Size consistency of a 2-RDM bound: one N–O σ bond and one O–H σ bond of hydroxylamine with its N–O–H5 angle at 115°, far from 5 electrons in 4 orbitals of TiH at 1.73 Å

A. Hydroxylamine (H₃NO, SMILES NO), with its N–O–H5 angle set to 115°. Bond lengths in Å: N–O 1.43; O–H5 0.97. We keep 4 electrons in 4 localized RHF/def2-SVP orbitals, and freeze the other 14. Filled in the mean field: 1 = σ(O–H5), 2 = σ(N–O). Empty: 3 = σ*(N–O), 4 = σ*(O–H5).

B. TiH, with its nuclei 1.73 Å apart along z. We keep 5 electrons in 4 localized ROHF/def2-SVP orbitals of the doublet, and freeze the other 18. Filled in the mean field: 5 = dyz(Ti), 6 = σ(Ti–H). Half filled: 7 = s(Ti). Empty: 8 = dx²−y²(Ti).

H = Σ h_pq E_pq + ½ Σ (pq|rs)(E_pq E_rs − δ_qr E_ps), where E_pq = a_p†a_q + b_p†b_q, and a and b annihilate up and down electrons. Our bounds are for this finite model, defined by these rounded integrals, with h_pq = h_qp, (pq|rs) = (qp|rs) = (rs|pq) and all others zero. All energies are in millihartree.
h11 = −2899, h22 = −2666, h33 = −1714, h44 = −1586, h55 = −1906, h66 = −1719, h77 = −1272, h88 = −1874, h12 = −243, h13 = 78, h14 = −345, h23 = 341, h24 = −8, h34 = 31, h67 = 94, h68 = −29, h78 = −33
(11|11) = 870, (11|22) = 534, (11|33) = 500, (11|44) = 710, (22|22) = 767, (22|33) = 701, (22|44) = 456, (33|33) = 709, (33|44) = 430, (44|44) = 670, (55|55) = 639, (55|66) = 321, (55|77) = 319, (55|88) = 594, (66|66) = 504, (66|77) = 223, (66|88) = 303, (77|77) = 265, (77|88) = 318, (88|88) = 633
(12|12) = 33, (13|13) = 27, (14|14) = 173, (23|23) = 202, (24|24) = 20, (34|34) = 17, (56|56) = 8, (57|57) = 8, (58|58) = 22, (67|67) = 21, (68|68) = 3, (78|78) = 11
(11|12) = 11, (11|13) = −9, (11|14) = 108, (11|23) = −159, (11|24) = 21, (11|34) = 7, (22|12) = 51, (22|13) = −40, (22|14) = 125, (22|23) = −51, (22|24) = −14, (22|34) = 8, (33|12) = 35, (33|13) = −29, (33|14) = 121, (33|24) = −16, (33|34) = 12, (44|12) = −5, (44|13) = 1, (44|14) = 26, (44|23) = −127, (44|24) = 18, (44|34) = 11, (55|67) = −12, (55|68) = 7, (55|78) = 12, (66|67) = −73, (66|68) = 9, (66|78) = 3, (77|67) = 4, (77|68) = 2, (77|78) = 8, (88|67) = −6, (88|68) = 4, (88|78) = 17
(12|13) = −28, (12|14) = 20, (12|23) = −11, (12|24) = 13, (12|34) = −16, (13|14) = −9, (13|23) = 3, (13|24) = −14, (13|34) = 17, (14|23) = −68, (14|24) = −19, (14|34) = 12, (23|24) = 2, (23|34) = −12, (24|34) = −16, (56|58) = −5, (67|68) = −2, (68|78) = 2

A and B are so far apart that they don't interact, but we treat them as one system, so N = 9. Does the error of a lower bound add over the two, and how cheaply can we bound the energy E of the lowest quartet to within 0.05, using no density matrix that covers a whole molecule? The variational 2-RDM (two-electron reduced density matrix) lower bound, or bootstrap, is a semidefinite program. Its unknowns are the one- and two-body moments (expectation values), and it minimizes ⟨H⟩ under conditions that the true state meets. The moments that it finds, the minimizer, need not be those of any state. They can be taken real, and averaged over spin rotations, the changes of orbitals' signs that leave H unchanged and a common phase of A's orbitals. For an open shell, averaging over rotations makes the program smaller but the bound weaker. We start with the sum rules ⟨N⟩ = 9, ⟨E_pq N⟩ = 9⟨E_pq⟩ and ⟨S²⟩ = 15/4, and with ⟨O†O⟩ ≥ 0 for every O that removes two electrons (the P condition), adds two (Q) or moves one (G). At each step we try further conditions, going on to larger ones, up to a limit, if none gains much. We shortlist them by their results, and from that list keep the cheapest that meets the target, or else the cheapest that gains at least half as much as the best.

For orbital 1, say, n1 = E11, m1 = 2 − n1, q1 = n1 − 1, S1 is its spin, and z1, s1 and d1 project on zero, single and double occupation. A configuration lists the number of electrons in each orbital. The upper bound comes from a trial state, here the lowest quartet eigenvector, at −12601.312. Its main configurations, with their weights rounded down, are 22001211 97.6%, 20201211 1.2%, 02021211 0.64%, 11111211 0.21%, 22001121 0.10%, 11021211 0.04%. Numbers are computed in floating point unless they are called proved. Proved bounds are rounded outwards. Unproved energies and gains can be off by 1 in their last digit, as we round them so that they add up. Working uses the printed numbers, an expectation value given without working uses the unrounded moments, and a 0 may be a small number rounded.

The best way to share the electrons is A with 4 electrons and spin 0, at −7466.93870, and B with 5 electrons and spin 3/2, at −5134.37376. On each alone, P, Q and G leave gaps of 0.851 and 0.000, which add up to 0.851. H has no terms that link A and B, so equally good minimizers can differ in the moments that do, and a difference or violation there may cost no energy.

Step 1. P, Q and G give −12602.361, which leaves a gap of 1.049. We show a few of the moments, rounded, in units of 10⁻⁴. We mostly pick ones that differ a lot from the trial state's, or that a test below depends on.
moment | meaning | trial state | minimizer
d3 | σ*(N–O) of A doubly occupied | 131 | 136
m1n3 | holes in σ(O–H5) of A times electrons in σ*(N–O) of A | 33 | 80
m2n3 | holes in σ(N–O) of A times electrons in σ*(N–O) of A | 539 | 557
n3n4 | electrons in σ*(N–O) of A times electrons in σ*(O–H5) of A | 27 | 104
S1·S3 | spin correlation of σ(O–H5) of A and σ*(N–O) of A | 5 | 10
E41² | a pair from σ(O–H5) of A to σ*(O–H5) of A | −1611 | −1657
E31E42 | electrons from σ(O–H5) of A to σ*(N–O) of A and from σ(N–O) of A to σ*(O–H5) of A | −146 | −60
Against the trial state, the minimizer changes the terms of H that move no electrons by +1.00. Among the others, it saves most on moving a pair from σ(O–H5) of A to σ*(O–H5) of A (−0.79), then two electrons from σ(O–H5) of A and σ(N–O) of A to σ*(N–O) of A and σ*(O–H5) of A (−0.74), then a pair from σ(N–O) of A to σ*(N–O) of A (−0.66).

From the trial state to the minimizer, A's mean number of electrons goes 4.0000 → 4.0001, its variance 0.0000 → 0.0003 and its squared spin 0.0000 → 0.0002. A's energy changes by −1.091, and B's by +0.042.

To find the numbered tests, we scan thousands of simple inequalities at the minimizer, and pick a few that it breaks, favouring short ones with a large estimated gain.

(1) An odd number of electrons in σ(O–H5) of A, σ(N–O) of A and σ*(N–O) of A leaves a net spin. With Y = m1 + m2 − n3 − 1 and T = S1 + S2 + S3, Y + 2Tz is odd, so its square is at least 1, and averaging over rotations gives 3Y² + 4T² ≥ 3.
⟨Y²⟩ = ⟨1 − m1 − m2 + 3 n3 + 2 z1 + 2 z2 + 2 d3 + 2 m1m2 − 2 m1n3 − 2 m2n3⟩ = 10000 − 168 − 292 + 3(290) + 2(73) + 2(134) + 2(136) + 2(57) − 2(80) − 2(557) = 9936
⟨T²⟩ = ⟨¾ s1 + ¾ s2 + ¾ s3 + 2 S1·S2 + 2 S1·S3 + 2 S2·S3⟩ = ¾(22) + ¾(24) + ¾(17) + 2(−14) + 2(10) + 2(−13) = 13.25
⟨3Y² + 4T² − 3⟩ = 3(9936) + 4(13.25) − 30000 = −139, which is impossible. The trial state gives 0.

(2) W = S2·S3 − S1·S3 vanishes unless σ*(N–O) of A has an unpaired electron. If only orbital 2 has one too, W ≥ −¾, and if only 1 has, W ≥ −¼. If both have, W is 0 in the quartet and ±½√3 in the doublets. So, rounding down, W ≥ −⅞ s3.
⟨⅞ s3 + S2·S3 − S1·S3⟩ = ⅞(17) + (−13) − 10 ≈ −8.1, which is impossible. The trial state gives 1.

Erdahl's T1 condition is ⟨O†O + OO†⟩ ≥ 0 for any sum O of products of three annihilators. The three-body terms cancel. T2 is like T1, but for products of a creator followed by two annihilators. T2′ extends T2 by letting each of its two squares add its own single annihilators, on any of the same orbitals, to O. Braces limit O to some orbitals. Three sets in braces give the orbitals for each of O's three factors. Doublet or quartet limits O to that spin. We can ask that a few orbitals have a positive reduced density matrix, with only the electron numbers and spins that the other orbitals can complete. Its higher moments are new unknowns, shared with any other condition on those orbitals.
A condition's cost is its number of Lagrange multipliers: one for an equation or inequality, and r(r + 1)/2 for each spin block with r rows, which makes 6304 for P, Q and G. Its least eigenvalue is that of its matrix at the current minimizer, in the moments' units, with a row for each distinct product of operators. Its gain is the rise in the bound when we add it and solve again. A density matrix has a row for each allowed state. Higher moments are chosen to make the least eigenvalue as large as possible, even where kept conditions share them.
We usually include T1 or T2 on one whole molecule, drawn at random. To search for good orbitals for another condition, we estimate the gains of many choices, solve with up to three of the most promising, and list the best. Other candidates may just take the orbitals of a numbered test. In all we solve with 13 conditions, and list 9.
condition | cost | least eigenvalue | gain
(2) alone | 1 | – | 0.039
quartet T2 on {2,3,4} | 45 | −9.4 | 0.111
(1) for every choice of orbitals | 56 | – | 0.107
density matrix of {1,2,3} | 104 | −0.83 | 0.364
T1 on {1,3}{1,2,4}{2,3,4} | 181 | −17 | 0.955
quartet T1 on {1,2,3,4,7,8} | 210 | −8.8 | 0.144
density matrix of {1,3,4,7} | 878 | −0.29 | 0.505
T2′ on {1,2,3,4}†{3,4}{2,3,4} | 898 | −22 | 0.901
T2 on {5,6,7,8} | 2380 | −1.1 | 0.002
We keep T1 on {1,3}{1,2,4}{2,3,4}, and the gap falls to 0.094.

Step 2. The unit is now 10⁻⁵.
moment | meaning | trial state | minimizer
m1m2 | holes in σ(O–H5) of A times holes in σ(N–O) of A | 321 | 299
q5q8 | excess electrons in dyz(Ti) of B times excess electrons in dx²−y²(Ti) of B | 0 | −7
S2·S5 | spin correlation of σ(N–O) of A and dyz(Ti) of B | 0 | 90
S4·S5 | spin correlation of σ*(O–H5) of A and dyz(Ti) of B | 0 | −82
E41E32 | electrons from σ(O–H5) of A to σ*(O–H5) of A and from σ(N–O) of A to σ*(N–O) of A | 8650 | 8878

A's mean number of electrons goes 4.0000 → 4.0001, its variance 0.0000 → 0.0000 and its squared spin 0.0000 → 0.0000. A's energy changes by −0.108, and B's by +0.014.

(3) An odd number of electrons in molecule A leaves a net spin. With Y = m1 + m2 − n3 − n4 + 1 and T = S1 + S2 + S3 + S4, Y + 2Tz is odd, so 3Y² + 4T² ≥ 3.
⟨Y²⟩ = ⟨1 + 3 m1 + 3 m2 − n3 − n4 + 2 z1 + 2 z2 + 2 d3 + 2 d4 + 2 m1m2 − 2 m1n3 − 2 m1n4 − 2 m2n3 − 2 m2n4 + 2 n3n4⟩ = 100000 + 3(1628) + 3(2876) − 2854 − 1663 + 2(670) + 2(1296) + 2(1310) + 2(714) + 2(299) − 2(320) − 2(2960) − 2(5400) − 2(377) + 2(257) = 99973
⟨T²⟩ = ⟨¾ s1 + ¾ s2 + ¾ s3 + ¾ s4 + 2 S1·S2 + 2 S1·S3 + 2 S1·S4 + 2 S2·S3 + 2 S2·S4 + 2 S3·S4⟩ = ¾(288) + ¾(284) + ¾(234) + ¾(235) + 2(−122) + 2(49) + 2(−144) + 2(−142) + 2(49) + 2(−79) = 2.75
⟨3Y² + 4T² − 3⟩ = 3(99973) + 4(2.75) − 300000 = −70, which is impossible. The trial state gives 0.

(4) X = m6 − q5 − q8, or 4 less the electrons in dyz(Ti) of B, σ(Ti–H) of B and dx²−y²(Ti) of B, takes integer values, so X² ≥ X.
⟨X⟩ = ⟨m6 − q5 − q8⟩ = 117
⟨X²⟩ = ⟨2 + m6 − s5 + 2 z6 − s8 − 2 q5m6 + 2 q5q8 − 2 m6q8⟩ = 104
⟨½X(X − 1)⟩ = ½(104) − ½(117) = −6.5, which is impossible. The trial state gives 0.

We solve with 14 conditions, and list 9.
condition | cost | least eigenvalue | gain
(3) alone | 1 | – | 0.005
(4) alone | 1 | – | 0.001
(4) for every choice of orbitals | 56 | – | 0.002
T1 on {2,3}{1,2,4}{1,3,4} | 181 | −1.7 | 0.009
quartet T2 on {1,2,3,4} | 300 | −3.9 | 0.018
quartet T1 on {1,2,3,4,5,7,8} | 630 | −27 | 0.000
T2′ on {1,2}†{1,3,4}{1,2,3,4} | 819 | −9.7 | 0.037
density matrix of {1,2,3,7} | 878 | −2.2 | 0.011
T2 on {5,6,7,8} | 2380 | −1.1 | 0.000
We keep T2′ on {1,2}†{1,3,4}{1,2,3,4}, and the gap falls to 0.057.

Step 3. The unit is now 10⁻⁶.
moment | meaning | trial state | minimizer
q7 | excess electrons in s(Ti) of B | 1041 | 1057
q5q7 | excess electrons in dyz(Ti) of B times excess electrons in s(Ti) of B | 0 | −4
S2·S7 | spin correlation of σ(N–O) of A and s(Ti) of B | 0 | 870
S3·S8 | spin correlation of σ*(N–O) of A and dx²−y²(Ti) of B | 0 | 858
E41E32 | electrons from σ(O–H5) of A to σ*(O–H5) of A and from σ(N–O) of A to σ*(N–O) of A | 86501 | 87874

A's mean number of electrons goes 4.0000 → 4.0000, its variance 0.0000 → 0.0000 and its squared spin 0.0000 → 0.0001. A's energy changes by −0.057, and B's by 0.000.

(5) X = q5 + q7 + q8, the electrons in dyz(Ti) of B, s(Ti) of B and dx²−y²(Ti) of B less 3, takes integer values, so X² ≥ X.
⟨X⟩ = ⟨q5 + q7 + q8⟩ = 1 + 1057 + 446 = 1504
⟨X²⟩ = ⟨3 − s5 − s7 − s8 + 2 q5q7 + 2 q5q8 + 2 q7q8⟩ = 3000000 − 999999 − 998943 − 999554 + 2(−4) + 2(1) + 2(−4) = 1490
⟨½X(X − 1)⟩ = ½(1490) − ½(1504) = −7, which is impossible. The trial state gives 0.

We solve with 12 conditions, and list 8.
condition | cost | least eigenvalue | gain
(5) alone | 1 | – | 0.000
density matrix of {5,7,8} | 104 | −0.17 | 0.000
T1 on {1,4}{1,2,3}{1,2,4} | 146 | −36 | 0.006
quartet T1 on {1,2,3,4,7,8} | 210 | −224 | 0.000
T1 on {5,6,7,8} | 220 | −1.5 | 0.000
quartet T2 on {1,2,3,4} | 300 | −26 | 0.006
density matrix of {1,2,4,6} | 878 | −0.28 | 0.004
T2′ on {1,2,3,4}†{3,4}{2,3,4} | 898 | −29 | 0.012
We keep T2′ on {1,2,3,4}†{3,4}{2,3,4}, and the gap falls to 0.045.

In place of our additions, the density matrices of {1,2,3,4} and {5,6,7,8} would treat each molecule exactly, cost 1756 and leave 0.000. Since H conserves A's number of electrons, we could also fix it with further sum rules, and take the least of the bounds for all possible numbers. For those nearest the trial state's, P, Q and G alone then give −11808.641 for 3, −12602.199 for 4 and −11953.240 for 5.

Our three additions cost 1898, and meet the target. Leaving out each addition in turn would lose 0.081, 0.001 and 0.012. So T2′ on {1,2}†{1,3,4}{1,2,3,4}, the costliest that the target can spare, could now be dropped, which would save 819 and leave a gap of 0.046. For comparison, P, Q and G would leave 0.084 with all of T1 at a cost of 15792, or 0.000 with all of T2′ at a cost of 164856.

For the member of the multiplet with Sz = S, which S₊ annihilates, instead of the average over rotations, P, Q and G alone would cost 18200 and leave an energy gap of 0.881.

For the conditions that we kept, the Lagrange multipliers write H as a constant plus terms with nonnegative expectation values (a sum-of-squares certificate, too long to print). Rounding them and the trial state, checking in exact arithmetic and rounding the result outwards proves −12601.358 ≤ E ≤ −12601.312.
Evaluating the certificate in the trial state shows where the remaining gap is, rounded so as to add up: 0.003 in P, 0.003 in Q, 0.031 in G, 0.001 in T2′ on {1,2}†{1,3,4}{1,2,3,4} and 0.007 in T2′ on {1,2,3,4}†{3,4}{2,3,4}. The other condition has under 0.001.